Four neutrons in the 0j15/2 shell with an attraction in J = 4 pairs alone: bounds on the lowest I = 5 level

Four neutrons occupy one j = 15/2 orbit, a finite basis of 16 states. In MeV,
H = −n₄,
where n_J counts the pairs of angular momentum J = 0, 2, …, 14. The lowest level thus has as many J = 4 pairs as its quantum numbers permit. Bound E, the lowest of the three levels with total spin I = 5.

Bounds are rounded outwards (lower ones down, upper ones up), and the certificate's collected terms down. Gaps and percentages come from the printed numbers.

⟨H⟩ depends only on the mean n_J ≥ 0, so minimizing it under any conditions that every state obeys bounds E from below. There are 4·3/2 = 6 pairs, so E ≥ 6·(−1) = −6. Written as a sum over pairs, I² fixes X = 6 n₂ + 20 n₄ + 42 n₆ + 72 n₈ + 110 n₁₀ + 156 n₁₂ + 210 n₁₄ at I(I + 1) + 4·2·j(j + 1) = 30 + 510 = 540. These sum rules give −3.79, at n₄ = 72/19 and n₁₄ = 42/19.

The square of the rank-k multipole operator (k = 2, …, 15) can't be negative. Recoupled into pairs, it is G_k = 4 + 2 Σ R_k(J) n_J ≥ 0, with R_k(J) = −16{15/2 15/2 J; 15/2 15/2 k} (a 6j symbol). With v particles unpaired (the seniority), the quasi-spin Casimir gives n₀ = (4 − v)(14 − v)/32. Only v = 4 occurs here, so n₀ = 0.

Of these 15 inequalities the minimum violates one. Each step imposes the violated one that raises the bound most. Bounds come from the unrounded minima.
1. G₆ = 4 + (125970 n₀ + 21242 n₂ − 55590 n₄ + 4802 n₆ + 39882 n₈ − 36270 n₁₀ + 16354 n₁₂ − 38870 n₁₄)/62985 is −0.709 there. Imposing G₆ ≥ 0 gives E ≥ −3.58, at n₄ ≈ 3.58, n₁₂ ≈ 0.744 and n₁₄ ≈ 1.68.
Now all 15 hold. For a certificate, subtract the conditions with rounded multipliers, collect terms, and give all 6 pairs the lowest coefficient:
H ≥ H − 0.2985 G₆ − 0.004846 (X − 540)
≥ 1.422 − 0.597 n₀ − 0.130 n₂ − 0.834 n₄ − 0.227 n₆ − 0.538 n₈ − 0.362 n₁₀ − 0.834 n₁₂ − 0.834 n₁₄
≥ 1.422 − 6·0.834 ≥ −3.59. The unrounded certificate, which isn't printed, proves the stronger −3.58.
Leaving out one group at a time, the linear program falls to −3.79 without the even-rank G_k, and can spare seniority or the odd-rank G_k.

Trial states in this sector bound E from above. One of greatest G₂, with n_J ≈ 0, 0.76, 1.18, 0.73, 0.84, 0.46, 1.06, 0.98, gives E ≤ −1.17. The best I = 5 vector in 71 determinants (40 ms), with n_J ≈ 0, 0.81, 1.19, 0.64, 0.77, 0.55, 1.11, 0.93, gives E ≤ −1.18. The best vector's excess of 2.41 MeV over −3.59 comes from the certificate's terms (multiplier times value in the unrounded state), led by 0.2985·3.16 for G₆ (39%), 0.704·0.815 for n₂ (24%), 0.607·0.638 for n₆ (16%), 0.472·0.554 for n₁₀ (11%) and 0.296·0.766 for n₈ (9%). The other 1% is rounding.

For O of the form a†a†a† (T1) or a†a†a (T2), the three-body terms of O†O + OO† ≥ 0 cancel, which leaves 40 matrix conditions on the n_J, of size ≤ 8. Step 1 violates 15, above all T2 at rank 19/2. That one implies 131 n₀ + 160 n₂ − 49 n₄ + 39 n₆ + 74 n₈ + 12 n₁₀ + 58 n₁₂ + 3 n₁₄ ≥ 0, where step 1 has −127, and this cut alone gives −3.07. With all 40, a minimum (uncertified) has n_J ≈ 0, 0.30, 2.76, 0.00, 0.55, 0.18, 0.74, 1.47.
conditions | E ≥ | gap | time
sum rules | −3.79 | 358% | <1 ms
linear program | −3.58 | 329% | 2 ms
+ T1 | −3.58 | 329% | 40 ms
+ T2 | −2.77 | 218% | 0.1 s
Gaps to the upper bound are shares of the 0.73 MeV of binding below −0.45, the mean energy of all states. So −2.77 ≤ E ≤ −1.18 MeV, with the lower bound from the T2 row, whose own certificate isn't printed.

Adding ⟨H⟩ ≤ −1.18 and extremizing each n_J encloses its mean in the true lowest state.
J | linear program | + T1, T2
0 | 0.00 to 0.00 | 0.00 to 0.00
2 | 0.00 to 1.98 | 0.00 to 1.65
4 | 1.18 to 3.58 | 1.18 to 2.77
6 | 0.00 to 2.80 | 0.00 to 2.45
8 | 0.00 to 3.60 | 0.00 to 3.31
10 | 0.00 to 4.69 | 0.00 to 3.48
12 | 0.00 to 3.16 | 0.00 to 2.99
14 | 0.00 to 2.29 | 0.00 to 2.20
An average state has n₄ = 0.45, so the lowest one has at least 2.6 times as many J = 4 pairs.